Temple's bound for an excited level of He₂H₆⁹⁺ as a hexagonal bipyramid

Nuclei 1–6 (charge 1) are at height z = 0, 1.5 from the z axis, at azimuths 0°, 60°, …, 300°; nucleus 7 (charge 2) is at (0,0,1.5); nucleus 8 (charge 2) is at (0,0,−1.5). They are held fixed. An electron in ℝ³, at distances r₁, …, r₈ from them, has H = −½Δ − 1/r₁ − … − 1/r₆ − 2/r₇ − 2/r₈ in atomic units. We enclose the lowest level E that transforms like z under D₆h, about the centroid, from a trial function's mean ⟨H⟩ and variance σ².

Bounds are rounded outwards (lower ones down, upper ones up), and gaps come from the printed numbers. Each basis's ⟨H⟩ and Eckart's numerator are rounded up, and ρ and Eckart's denominator down.

The point group D₆h makes the sites within {1–6} and {7,8} equivalent. The distances, which the sums use unrounded, are
site | to 1 | to 2 | to 3 | to 4 | to 5 | to 6 | to 7 | to 8 | others' charge/distance, summed
1 | 0 | 1.5 | 2.60 | 3 | 2.60 | 1.5 | 2.12 | 2.12 | 4.32
7 | 2.12 | 2.12 | 2.12 | 2.12 | 2.12 | 2.12 | 0 | 3 | 3.50

All trial functions below have E's symmetry. If ρ is at most the next level of that symmetry, then ⟨(H−E)(H−ρ)⟩ ≥ 0, so E ≥ ⟨H⟩ − σ²/(ρ − ⟨H⟩) once ⟨H⟩ < ρ. Birman–Schwinger with N Sturmian shells on each of the 8 sites and a bounded tail certifies these floors under the first three such levels:
N | lowest | second | third | time
2 | −10.9 | −6.75 | −6.73 | 10 ms
4 | −6.61 | −4.15 | −3.48 | 10 ms
6 | −5.78 | −3.51 | −3.04 | 10 ms
8 | −5.62 | −3.34 | −3.00 | 20 ms
12 | −5.55 | −3.27 | −2.99 | 80 ms
20 | −5.528 | −3.244 | −2.980 | 1.7 s
So take ρ = −3.25.

As a first trial function u, add up
2e^(−0.4rᵢ²) + 10e^(−2rᵢ²) + 7e^(−12rᵢ²) for i = 7, and its negative for i = 8.
With T = −½Δ and V = T − H, normalized u has ⟨T⟩ = 2.39, ⟨V⟩ = 7.77, ‖Tu‖² = 17.80, 2⟨Tu,Vu⟩ = 60.86 and ⟨V²⟩ = 76.69. So ⟨H⟩ is in [−5.38, −5.37] and σ² = ‖Hu‖² − ⟨H⟩² ≈ 17.80 − 60.86 + 76.69 − 28.92, from unrounded integrals, is at most 4.72, which gives E ≥ −5.38 − 4.72/2.12 ≥ −7.61.

Now give each site Gaussians with exponents 0.04×2.5ʲ, j = 0–32 for s, 0–16 for p, 0–7 for d and 2–5 for f, and keep their combinations of that symmetry; the interval integrals take 10 s. Temple uses the Ritz vector, and Lehmann's bound is Temple's maximized over the basis, which grows in j or in angular momentum, whichever gives the smaller σ². The split is the percentage of σ² within 0.06 of a site, from 0.06 to 0.6, and beyond 0.6 (uncertified).
basis | size | ⟨H⟩ | σ² ≤ | split | Temple | Lehmann | its gap/(−E)
s, j≤4 | 5 | −5.234 | 4.88 | 38/51/11 | −7.70 | −6.47 | 22%
s, j≤7 | 8 | −5.427 | 3.38 | 82/12/6 | −6.98 | −6.25 | 15%
s, j≤11 | 12 | −5.433 | 0.850 | 73/5/22 | −5.83 | −5.77 | 6.1%
s, j≤16 | 17 | −5.433 | 0.296 | 23/13/64 | −5.57 | −5.57 | 2.5%
sp, j≤16 | 51 | −5.5168 | 0.0866 | 71/5/24 | −5.556 | −5.549 | 0.58%
sp, j≤21 | 56 | −5.51681 | 0.0321 | 22/14/64 | −5.5310 | −5.5259 | 0.16%
spd, j≤21 | 72 | −5.52014 | 0.00706 | 87/3/10 | −5.5233 | −5.5230 | 0.052%
spd, j≤26 | 77 | −5.520141 | 0.00159 | 42/12/46 | −5.52085 | −5.52072 | 0.010%
spdf, j≤26 | 89 | −5.520202 | 0.000711 | 88/3/9 | −5.52052 | −5.52051 | 0.0056%
spdf, j≤32 | 95 | −5.5202025 | 0.000130 | 33/14/53 | −5.520260 | −5.520253 | 0.00091%
In the last row Temple's bound is 0.000130/2.27 ≈ 5.7×10⁻⁵ under ⟨H⟩, and beats the Sturmian floor −5.528.

Raising the top exponent from 8.9×10⁸ to 2.2×10¹¹ divides σ² by 5.5 and lifts Temple's bound by 0.00026, while the unrounded ⟨H⟩ moves by less than 10⁻⁹. In the row s, j≤4, Lehmann's vector cuts Temple's error, measured from −5.5202025, 2.3-fold although only 58% of it is the wanted state; 4% is the last row's second Ritz state, at −3.24.

Leaving out some of the 95 functions moves the two unrounded bounds as follows:
left out | ⟨H⟩ rises by | Lehmann falls by
j>11 | 2.3×10⁻⁵ | 0.029
exponents up to 0.1 | 9.4×10⁻⁸ | 4.8×10⁻⁷
p | 0.0046 | 0.0071
d | 0.0013 | 0.0014
f | 6.1×10⁻⁵ | 0.00020
those on {1–6} | 0.00028 | 0.00057
those on {7,8} | 0.43 | 0.24

The second level's floor from N = 2, −6.75, is under E itself and can't serve as ρ. With ρ = −4.15 from N = 4, Temple's last gap would be 9.5×10⁻⁵ in place of 5.7×10⁻⁵. Lehmann's method with two levels under ρ = −2.98 gives E ≥ −5.520246. Its floor for the second level of this symmetry, with the second Ritz value, puts that level in [−3.23783, −3.23728], which is [2.28237, 2.28297] above E. By Eckart's inequality, at most (⟨H⟩ − E)/(ρ − E) ≤ 4.4×10⁻⁵/2.27 ≤ 2.0×10⁻⁵ of the last Ritz vector's squared norm lies outside the true state. Altogether −5.520246 ≤ E ≤ −5.5202025.